The ground-state spin of Fe₇ as a vertex-sharing double cubane

All 7 sites are Fe³⁺ (s = 5/2). H = Σ J Sᵢ·Sⱼ over 12 bonds (model values, cm⁻¹):
J = 40 on 1–2, 1–3, 1–4, 2–3, 2–4, 3–4, 4–5, 4–6, 4–7, 5–6, 5–7, 6–7
Without diagonalizing, which total spin from 1/2 to 35/2 has the least energy E(S)? M is the total Sᶻ.

Bounds are rounded outwards (lower ones down, upper ones up). Differences and the percentage come from the printed bounds.

Lieb–Mattis fails on the loop 1–2–3–1, with its 3 antiferromagnetic bonds. A best collinear state turns 2, 4, 5 down and frustrates 1–3, 2–4, 4–5, 6–7, for an energy −3000 + 2×1000 = −1000 and |M| = 5/2.

S(A) sums the spins on the sites A, and a ⊗ b → c gives the sizes of two spins and of their sum. In a coupled state Sᵢ acts as gᵢS(A) (projection theorem), with g = 1 at first. Joining A to B adds the energy K times the product S(A)·S(B), where K = Σ J gᵢgⱼ over the bonds between them:
  Align S(3,5) to 5: g = 1/2.
  S₁ with S₂, 5/2 ⊗ 5/2 → 0: product (0 − 8.75 − 8.75)/2 = −8.75, K = 40, energy −350.
  S₆ with S₇, 5/2 ⊗ 5/2 → 0: product (0 − 8.75 − 8.75)/2 = −8.75, K = 40, energy −350.
  S(3,5) with S₄, 5 ⊗ 5/2 → 5/2: product (8.75 − 30 − 8.75)/2 = −15, K = 2×40×(1/2) = 40, energy −600.
So min E ≤ −2×350 − 600 = −1300, with S = 5/2 carried by S(3,4,5). DMRG finds nothing lower, which leaves E(5/2) ≤ −1300. Any sector with a lower bound above that is out.

Split H − 80M into solvable pieces, whose minima add up to a lower bound. M′ is a piece's own M:
  20 S(1,2,3,4)² − 80M′ is least at spin 1: 20×2 − 80×1 = −40; likewise S(4,5,6,7)²
The pieces' fields total 80 on 1, 2, 3, 5, 6, 7; 2×80 = 160 on 4. The field in excess on single spins costs at most 80×(5/2) = 200. Subtract the squares' s(s+1) terms, 1400. The sum is −2×40 − 200 − 1400 = −1680, so at M = S, E(S) ≥ −1680 + 80S. That reaches −1300 at S ≈ 4.75, and excludes S ≥ 11/2.

A moment bound minimizes ⟨H⟩ requiring only ⟨O†O⟩ ≥ 0 for spin polynomials O of a given degree (at degree 3, scalars and vectors on connected sites), and that S² acts as S(S+1) in the moments used. Optimality adds two facts about a sector's lowest state: ⟨[H, Sᵢ·Sⱼ×Sₖ]⟩ = 0, and ⟨[O, [H, O]]⟩ ≥ 0 for O = Σ c Sᵢ·Sⱼ. Certified bounds on E(S) (costs are for S = 1/2), with a dash where one wasn't run:
S | multiplets | degree 1 (3 moments, <0.1 s) ≥ | degree 2 (19, <0.1 s) ≥ | + optimality (19, <0.1 s) ≥ | + degree 3 (62, 0.3 s) ≥ | trial ≤
1/2 | 1050 | −1356.3 | −1300.4 | −1300.4 | −1300.2 | −1299.9
3/2 | 1974 | −1389.6 | −1311.2 | −1311.2 | −1310.1 | −1299.9
5/2 | 2666 | −1400.1 | −1301.4 | −1301.4 | −1300.1 | −1300.0
7/2 | 3060 | −1389.8 | −1271.6 | – | – | –
9/2 | 3150 | −1359.4 | −1221.6 | – | – | –
The spins not listed are already excluded.

Degree 1 removes none; degree 2 removes S = 7/2 and 9/2; optimality removes none; degree 3 removes none. E(5/2) is enclosed to 0.1 cm⁻¹ (0.0077% of 1300). The bounds don't decide among S = 1/2, 3/2 and 5/2. The trial energy for S = 1/2 is within 0.1 cm⁻¹ of that for 5/2, and E(1/2) is enclosed to 0.3.